Temple and Lehmann bounds for a Coulomb potential with a Gaussian core in the s wave

In the continuum in three dimensions, H = −½∇² + V(r) in atomic units, with V(r) = −1/r + 0.5e^(−r²). Bound the lowest level E with ℓ = 0, using N-term polynomials in r times r e^(−0.8r) or in r² times r e^(−0.175r²) as reduced radial functions. Errors are relative to the binding energy.

Bounds are rounded outwards (lower ones down, upper ones up), and Temple's parameter ρ is rounded down. Errors and the gap come from the printed numbers.

Temple's bound, E ≥ ⟨H⟩ − σ²/(ρ − ⟨H⟩) with σ² = ⟨H²⟩ − ⟨H⟩², follows from (H − E)(H − ρ) ≥ 0. It needs a ρ above ⟨H⟩ and no higher than the rest of this sector's spectrum. Interval arithmetic shows V ≥ −1/r. That Coulomb potential, a constant plus ½[−b/r] with b = 2, adds ½[−b²/(2n + 2)²] to that constant for n nodes. It therefore has its second level at ½[−(2/4)²] ≈ −0.1250, so take ρ = −0.125. For reference, node counting gives −0.38419705 < E < −0.38419704. The tables give the N-term Ritz upper bound, that state's variance and Temple bound, and Lehmann's lower bound. Brackets give errors from the middle of the node count's interval.

For u = r e^(−0.8r), Hu/u = −0.2/r − 0.32 + 0.5e^(−r²). ⟨1/r⟩ = 4/5 = 0.8 and ⟨e^(−r²)⟩ ≈ 0.192794, so ⟨H⟩ ≈ −0.383603. The square is 0.04/r² + 0.128/r + 0.1024 − 0.2e^(−r²)/r − 0.32e^(−r²) + 0.25e^(−2r²), so ⟨H²⟩ ≈ 0.051200 + 0.102400 + 0.102400 − 0.062766 − 0.061694 + 0.025559 ≈ 0.157099 and σ² ≈ 0.009948. Temple subtracts 0.009948/0.2586 ≈ 0.03847.
With u normalized and ru added, the matrices of 1, H and H² are S ≈ [[1, 1.875], [1.875, 4.6875]], H ≈ [[−0.383603, −0.720203], [−0.720203, −1.29424]] and G ≈ [[0.157099, 0.326908], [0.326908, 0.943913]]. From the unrounded entries, Ritz's equation is λ² + 0.3341816λ − 0.01895897 ≈ 0. Lehmann's bound, the best Temple bound in the span, is the root below ρ of det(G − ρH − λ(H − ρS)), here λ² − 0.9346297λ − 0.5534559 ≈ 0.
N | Ritz | its σ² | its Temple bound | Lehmann
1 | −0.38360 (0.16%) | 0.00995 | −0.423 (10%) | −0.423 (10%)
2 | −0.38360 (0.16%) | 0.0101 | −0.423 (10%) | −0.412 (7.2%)
3 | −0.38362 (0.15%) | 0.0112 | −0.427 (11%) | −0.3937 (2.5%)
4 | −0.38374 (0.12%) | 0.00772 | −0.414 (7.8%) | −0.3905 (1.6%)
6 | −0.384097 (0.026%) | 0.000970 | −0.3879 (0.96%) | −0.38483 (0.16%)
8 | −0.3841883 (0.0023%) | 0.000125 | −0.38468 (0.13%) | −0.38451 (0.081%)
At N = 8 (2.3 s), the Ritz state's innermost 1% of probability carries 68% of σ², and its outermost 1% carries 2%. The node count's ρ = −0.112 would take Lehmann's bound to −0.38446 (0.068%).

For u = r e^(−0.175r²), Hu/u = −1/r + 0.525 − 0.06125r² + 0.5e^(−r²). ⟨1/r⟩ = √35/(5√π) ≈ 0.667558, ⟨r²⟩ = 30/7 ≈ 4.28571 and ⟨e^(−r²)⟩ = 7√21/243 ≈ 0.132008, so ⟨H⟩ ≈ −0.339054. The square is 1/r² − 1.05/r + 0.275625 + 0.1225r − 0.0643125r² + 0.0037515625r⁴ − e^(−r²)/r + 0.525e^(−r²) − 0.06125r²e^(−r²) + 0.25e^(−2r²), so ⟨H²⟩ ≈ 0.70000 − 0.70094 + 0.27563 + 0.23365 − 0.27563 + 0.11484 − 0.17307 + 0.06930 − 0.00898 + 0.01437 ≈ 0.24917 and σ² ≈ 0.13421. Temple subtracts 0.13421/0.21405 ≈ 0.6270.
Adding r²u gives S ≈ [[1, 4.28571], [4.28571, 30.6122]], H ≈ [[−0.339054, −1.45897], [−1.45897, −4.87024]] and G ≈ [[0.249172, 0.630601], [0.630601, 3.65613]]. From the unrounded entries, Ritz's equation is λ² + 0.224091λ − 0.0389813 ≈ 0. Lehmann's is λ² − 0.0643317λ − 0.682446 ≈ 0.
N | Ritz | its σ² | its Temple bound | Lehmann
1 | −0.339 (12%) | 0.1342 | −0.967 (152%) | −0.967 (152%)
2 | −0.339 (12%) | 0.1333 | −0.962 (150%) | −0.795 (107%)
3 | −0.3609 (6.1%) | 0.1395 | −0.953 (148%) | −0.683 (78%)
4 | −0.362 (5.8%) | 0.1474 | −0.984 (156%) | −0.629 (64%)
6 | −0.3688 (4.0%) | 0.1565 | −1.011 (163%) | −0.561 (46%)
8 | −0.372 (3.2%) | 0.161 | −1.024 (167%) | −0.521 (36%)
At N = 8 (0.1 s), the Ritz state's innermost 1% of probability carries 85% of σ², and its outermost 1% carries under 1%.

With ρ = −0.125, the tables give at best −0.38451 ≤ E ≤ −0.3841883, a gap of 0.084%.